Moment hierarchy for the spin-1/2 Heisenberg model on the Union Jack lattice, J = (1, 1)

Spins 1/2 sit on the infinite Union Jack lattice (the dual of the tiling 4.8²). Its 2D cell has two sites (A, B), and A(1,0) is A shifted by (1,0) cells. Each cell's six bonds form two symmetry classes:
class 1, J₁ = 1: A–A(1,0), A–A(0,1) (making a connected net)
class 2, J₂ = 1: A–B, A–B(1,0), A–B(0,−1), A–B(1,−1) (making a connected net)
H = Σ J Sᵢ·Sⱼ counts each bond once, with ħ = 1. Bound the ground-state energy per site, e.

Bounds and proved ranges are rounded outwards (lower ends down, upper ends up), and a tiny safety margin can shift even round values. Gaps and percentages come from the printed numbers.

Let c₁, c₂ be the means of ⟨S·S⟩ over each class. Then e = c₁ + 2c₂. Squares give a first bound. Their four-spin terms cancel by S×S = iS, and an unbonded pair is given its extreme S·S.
Let S be A's spin, and L₁ the sum over A(1,0), A(−1,0), A(0,1), A(0,−1) and L₂ the sum over B, B(1,0), B(0,−1), B(1,−1). For U = −4S − 0.5 L₁ − 0.5 L₂ + iS×(L₁ + L₂) and V = 2 + S·(L₁ + L₂),
  0 ≤ U†·U + V² = 16 + 14S·L₁ + 14S·L₂ + L₁² + 2L₁·L₂ + L₂².
On average S·L₁ = 4c₁, S·L₂ = 4c₂, L₁² ≤ 6, L₁·L₂ ≤ 2 + 8c₂ and L₂² ≤ 6, so 56c₁ + 72c₂ ≥ −32.
Let S be B's spin, and L₂ the sum over A, A(−1,0), A(0,1), A(−1,1). For U = −2S − 0.5 L₂ + iS×L₂ and V = 1 + S·L₂,
  0 ≤ U†·U + V² = 4 + 6S·L₂ + L₂².
On average S·L₂ = 4c₂ and L₂² ≤ 4 + 8c₁, so 8c₁ + 24c₂ ≥ −8.
Multiplying by 1/96 and 5/96 and adding gives e ≥ −0.7500.

Any state bounds e from above. These repeat a unit along the given cell vectors, perhaps with commuting or disjoint gates on top, so that interval arithmetic can evaluate them on the infinite lattice.
optimized unit | repeated by | e ≤
four unentangled spins | (1,1) (1,−1) | −0.375 + 10⁻⁶
four spins with 12 commuting gates exp(−iθSᶻSᶻ), one a bond, in local axes | (1,1) (1,−1) | −0.4962
one 16-site cluster | (2,2) (2,−2) | −0.4931
one 16-site cluster joined by three 4-site gates | (2,2) (2,−2) | −0.5224

The matrix ⟨P†Q⟩ over any list of operators is positive semidefinite in every state. A ground state averaged over symmetries keeps its energy, so entries can be equated under translations and 8 point operations, and many vanish or coincide by spin symmetries and time reversal. Optimizing over the remaining entries, or moments, is a semidefinite program, whose dual certificate is verified in interval arithmetic. Lists are centred on A and B, with 1 included, and reach is the sum of an operator's sites' distances from the centre, in bonds. For example, with A, A(1,0), B as sites 0 to 2, the matrix's real part, summed over components, includes
P \ Q | S₀ | S₁ | S₂ | iS₀×S₁ | iS₀×S₂
S₀ | 3/4 | c₁ | c₂ | −c₁ | −c₂
S₁ | c₁ | 3/4 | ⟨S₁·S₂⟩ | c₁ | 0
S₂ | c₂ | ⟨S₁·S₂⟩ | 3/4 | 0 | c₂
iS₀×S₁ | −c₁ | c₁ | 0 | 3/8 − (1/2)c₁ | (1/2)⟨S₁·S₂⟩
iS₀×S₂ | −c₂ | 0 | c₂ | (1/2)⟨S₁·S₂⟩ | 3/8 − (1/2)c₂

rung | operators added (how many at each centre) | moments | e ≥ | relative gap to −0.5224 | uncertified c₁, c₂ | seconds
1 | Sᵢ to reach 1 (9+5) | 7 | −1.1251 | 115% | −0.38, −0.38 | <0.1
2 | Sᵢ to reach 3 (49+45) | 41 | −1.1251 | 115% | −0.38, −0.37 | <0.1
3 | Sᵢ·Sⱼ on bonds to reach 5 (96+84) | 185 | −0.7501 | 44% | −0.25, −0.25 | 0.2
4 | Sᵢ×Sⱼ on bonds to reach 5 (96+84) | 470 | −0.6164 | 18% | −0.14, −0.24 | 0.9
5 | rank-2 SᵢSⱼ on bonds to reach 5 (96+84) | 470 | −0.6164 | 18% | −0.14, −0.24 | 1
6 | products of spins two steps apart to reach 2 (108+54) | 1205 | −0.5873 | 12% | −0.09, −0.25 | 4
7 | three-spin products to reach 2 (112+24) | 1353 | −0.5766 | 10% | −0.08, −0.25 | 5
8 | Sᵢ·Sⱼ on bonds to reach 10 (320+312); Sᵢ×Sⱼ on bonds to reach 6 (120+112); rank-2 SᵢSⱼ on bonds to reach 8 (208+200); three-spin products to reach 4 (416+264) | 6929 | −0.5692 | 9.0% | −0.08, −0.24 | 150
Rank 2 is the symmetric traceless part of the tensor product, and pairs two steps apart get all three products. Three-spin products live on connected triples, as Sᵢ(Sⱼ·Sₖ) and Sᵢ·(Sⱼ×Sₖ). The levels of an eight-arm star require 4c₁ + 4c₂ ≥ −2.5, but rungs 1 and 2 have −3.04 and −3.00. Rung 3 has −2.00.

Starting from rung 7's −0.5766, each group of operators is either dropped or extended by one shell, and the extensions' gains were used to choose rung 8:
operators | e ≥ if dropped | next reach (how many) | moments | e ≥ if extended
Sᵢ | −0.5845 | 4 (81+77) | 1706 | −0.5763
Sᵢ·Sⱼ on bonds | −0.5781 | 6 (120+112) | 1458 | −0.5764
Sᵢ×Sⱼ on bonds | −0.5843 | 6 (120+112) | 1562 | −0.5763
rank-2 SᵢSⱼ on bonds | −0.5766 | 6 (120+112) | 1667 | −0.5766
products of spins two steps apart | −0.5844 | 3 (228+150) | 1930 | −0.5745
three-spin products | −0.5873 | 3 (240+120) | 1884 | −0.5714
Dropping three-spin products costs most, 0.0107 or 20% of that rung's gap. Of the extensions that were run, that of three-spin products gains most, 0.0052 or 9.6% of that rung's gap. Adding Sᵢ·Sⱼ on bonds gained 0.375 at first, but only 0.0015 of that is lost by dropping them now.

Rung 8 raises the −0.7500 worked out above to −0.5692, with a separate certificate that isn't printed. So −0.5692 ≤ e ≤ −0.5224, which is 0.1474 to 0.1942 below the unentangled state's −0.375. Diagonalizing 20 sites with periods (3,−1) (1,3) gives an uncertified −0.5478. Minimizing and maximizing a mean under rung 7 and e ≤ −0.5224 bounds it too.
symmetry-averaged mean | rung 8, uncertified | best trial state | proved range
c₁ | −0.082 | −0.060 | −0.276 to 0.148
c₂ | −0.244 | −0.231 | −0.335 to −0.123
S·S on A–A(1,1) (2 steps) | 0.152 | not run | −0.035 to 0.240
S·S on A–B(−1,0) (2 steps) | −0.053 | not run | −0.183 to 0.115
S·S on A–B(−1,1) (3 steps) | −0.087 | not run | −0.337 to 0.242
S·S on A–A(2,1) (3 steps) | −0.069 | not run | −0.272 to 0.217
S·S on A–A(2,2) (4 steps) | 0.153 | not run | not run

At other values of the spin S, rung 7 and a state with commuting gates, its repeating unit and angles chosen afresh for each row, give these bounds, beside the rung's uncertified means, all divided by S²:
S | e/S² ≥ | e/S² ≤ | relative gap | c₁ | c₂ | S·S on A–A(1,1)
1 | −1.8792 | −1.7388 | 8.1% | −0.46 | −0.71 | 0.81
3/2 | −1.7423 | −1.6584 | 5.1% | −0.48 | −0.63 | 0.87
2 | −1.6772 | −1.6185 | 3.6% | −0.49 | −0.59 | 0.91
5/2 | −1.6393 | −1.5946 | 2.8% | −0.49 | −0.57 | 0.93
3 | −1.6146 | −1.5788 | 2.3% | −0.49 | −0.56 | 0.94